Relaxation rate of a facilitated spin chain with a softened constraint

In equilibrium the sites of an infinite chain independently hold 0 or 1, with probabilities 2/3 and 1/3. Site i is redrawn at rate 1 if at least one of the sets {i − 1}, {i + 1} and {i + 3} holds only 1's, and at rate 1/10 otherwise. Bound the generator's gap Δ.

All bounds are rounded outwards (lower ones down, upper ones up). The percentage width comes from the printed bounds, as does the percentage after “at least”, which is rounded down.

Minus the generator is H = Σhᵢ, where hᵢ = g(1 − average over site i), and the rate g depends on the context, which is written with a dot for that site. Comparison with independent sites gives Δ ≥ 1/10.

On 2 free sites (in parentheses) between fixed ones, the nonzero blocks of H are
0(00,01,10,11)000: [[2,−1,−1,0], [−2,12,0,−10], [−2,0,12,−10], [0,−20,−20,40]]/30, characteristic polynomial x(5x − 2)(5x² − 9x + 1), eigenvalues 0, (9 − √61)/10, 2/5, (9 + √61)/10
0(00,01,10,11)001 (and 5 more with this spectrum): [[11,−10,−1,0], [−20,30,0,−10], [−2,0,12,−10], [0,−20,−20,40]]/30, characteristic polynomial x(x − 1)(10x² − 21x + 5), eigenvalues 0, (21 − √241)/20, 1, (21 + √241)/20
0(00,01,10,11)011 (and 8 more with this spectrum): [[2,−1,−1,0], [−2,3,0,−1], [−2,0,3,−1], [0,−2,−2,4]]/3, eigenvalues 0, 1 (×2), 2

On 3 free sites, the slowest blocks of H are
0(000,001,010,011,100,101,110,111)000: [[3,−1,−1,0,−1,0,0,0], [−2,13,0,−10,0,−1,0,0], [−2,0,22,−10,0,0,−10,0], [0,−20,−20,50,0,0,0,−10], [−2,0,0,0,13,−1,−10,0], [0,−2,0,0,−2,14,0,−10], [0,0,−20,0,−20,0,50,−10], [0,0,0,−20,0,−20,−20,60]]/30, characteristic polynomial x(10x² − 21x + 5)(500x⁵ − 2700x⁴ + 4685x³ − 3116x² + 815x − 64), eigenvalues 0, 0.136, (21 − √241)/20, 0.388, 0.560, …
0(000,001,010,011,100,101,110,111)001 (and 1 more with this spectrum): [[12,−10,−1,0,−1,0,0,0], [−20,31,0,−10,0,−1,0,0], [−2,0,22,−10,0,0,−10,0], [0,−20,−20,50,0,0,0,−10], [−2,0,0,0,22,−10,−10,0], [0,−2,0,0,−20,32,0,−10], [0,0,−20,0,−20,0,50,−10], [0,0,0,−20,0,−20,−20,60]]/30, characteristic polynomial x(x − 1)(250x⁶ − 2075x⁵ + 6610x⁴ − 10143x³ + 7635x² − 2518x + 271), eigenvalues 0, 0.203, 0.476, 1, 1.27, …

Upper bounds. A test function Σₓe^(ikx)uₓ gives Δ ≤ f/S, its Dirichlet form over its variance, per site. Below, [w] is 1 where the string w occurs and 0 elsewhere. For u = [000000] at k = 0, f sums probability × rate × |change|² over one direction of each move that contributes: 00000(1→0)00000 0.00578 × 1/15 × 36; 00000(1→0)00001 0.00289 × 1/15 × 25; 00000(1→0)0001 256/59049 × 1/15 × 16; 00000(1→0)001 128/19683 × 2/3 × 9; 00000(1→0)010 128/19683 × 1/15 × 4; 00000(1→0)011 64/19683 × 2/3 × 4; 00000(1→0)1 32/2187 × 2/3 × 1; 10000(1→0)00000 0.00289 × 1/15 × 25; 10000(1→0)00001 0.00145 × 1/15 × 16; 10000(1→0)0001 128/59049 × 1/15 × 9; 10000(1→0)001 64/19683 × 2/3 × 4; 10000(1→0)010 64/19683 × 1/15 × 1; 10000(1→0)011 32/19683 × 2/3 × 1; 1000(1→0)00000 256/59049 × 1/15 × 16; 1000(1→0)00001 128/59049 × 1/15 × 9; 1000(1→0)0001 64/19683 × 1/15 × 4; 1000(1→0)001 32/6561 × 2/3 × 1; 100(1→0)00000 128/19683 × 1/15 × 9; 100(1→0)00001 64/19683 × 1/15 × 4; 100(1→0)0001 32/6561 × 1/15 × 1; 10(1→0)00000 64/6561 × 1/15 × 4; 10(1→0)00001 32/6561 × 1/15 × 1; 1(1→0)00000 32/2187 × 2/3 × 1. S is the Fourier sum of the covariances at all distances, and both come from unrounded values. The best few distinct bounds from each length of string, with k the best multiple of π/2 or π/3 for each u:
u | mean | covariance at distance 0, 1, … | k | S | f | Δ ≤
[0] | 2/3 | 2/9 | 0 | 2/9 | 22/135 | 11/15
[00] | 4/9 | 20/81, 8/81 | 0 | 4/9 | 104/405 | 26/45
[01] | 2/9 | 14/81, −4/81 | 0 | 2/27 | 26/405 | 13/15
[000] | 8/27 | 152/729, 80/729, 32/729 | 0 | 376/729 | 1088/3645 | 136/235
[010] | 4/27 | 92/729, −16/729, 8/729 | π | 140/729 | 584/3645 | 146/175
[0000] | 16/81 | 1040/6561, 608/6561, 320/6561, 128/6561 | 0 | 3152/6561 | 7568/32805 | 473/985
[00000] | 32/243 | 0.114, 0.0704, 0.0412, 0.0217, … | 0 | 0.398 | 0.172 | 0.433
[000000] | 64/729 | 0.0801, 0.0508, 0.0313, 0.0183, … | 0 | 0.308 | 0.128 | 0.416
Optimizing u on 2, 3, 7, 9 sites (2, 4, 64, 256 parameters, 0.3 s) gives Δ ≤ 0.575, 0.555, 0.352, 0.341 at k = 0.

Lower bounds. Let εₘ be the least nonzero level of m consecutive terms with the worst fixed boundary. Terms more than 3 apart commute, so their products are ≥ 0, and ‖h‖ ≤ 1. Squaring the block and adding its translates, as Knabe did, then gives Δ ≥ (mεₘ − 3²)/(m − 3), which no length below makes positive. More flexibly, a semidefinite program makes Σᵢⱼhᵢhⱼ/(m − |i − j|) − γΣhᵢ/m + Y⊗1 − 1⊗Y ≥ 0 on the block, where Y acts on the excited states of m − 1 terms, within each class of strings that they connect. Over all translates Y cancels and only distant products are missing, so H² ≥ γH and Δ ≥ γ.
m | largest matrix | εₘ ≥ | that boundary | unknowns in Y | γ | seconds
4 | 16 | 0.1538 | 0…000 | 448 | 0.156 | 0.1
5 | 32 | 0.1651 | 0…000 | 1920 | 0.246 | 1
6 | 64 | 0.1695 | 0…000 | 7936 | 0.283 | 53
7 | 128 | 0.1706 | 0…000 | – | not run | 0.1
8 | 256 | 0.1709 | 0…000 | – | not run | 0.5

What mattered at m = 5. Each version of that inequality is limited by a worst block state (uncertified), whose products at distance 0, 1, … add up to about the best γ, in units of its energy. With Y = 0 it has 51, 23, 5, 17, 4% of its energy on successive terms, whereas Y forces equal shares.
version | % of its energy in the leading contexts | products by distance | γ
Y = 0 | 0·001: 37, 0·000: 22, 0·011: 10, 0·100: 9, the rest: 22 | 0.763, −0.164, 0.095, −0.784, 0.027 | none
no products beyond distance 3 | 0·000: 52, 0·001: 20, 0·100: 7, 1·000: 6, the rest: 15 | 0.506, −0.160, 0.099, −0.265 | 0.180
full | 0·000: 61, 0·001: 19, 0·100: 5, 1·000: 4, the rest: 11 | 0.436, −0.113, 0.084, −0.213, 0.052 | 0.246

So 0.283 ≤ Δ ≤ 0.341, a width of 17% of the upper bound. The level ε₈ ≤ 0.1710, with ≈0, <1, 1, 2, 7, 18, 32, 40% of its energy on successive terms, lies at least 39% below Δ: the ends put it inside the bulk gap.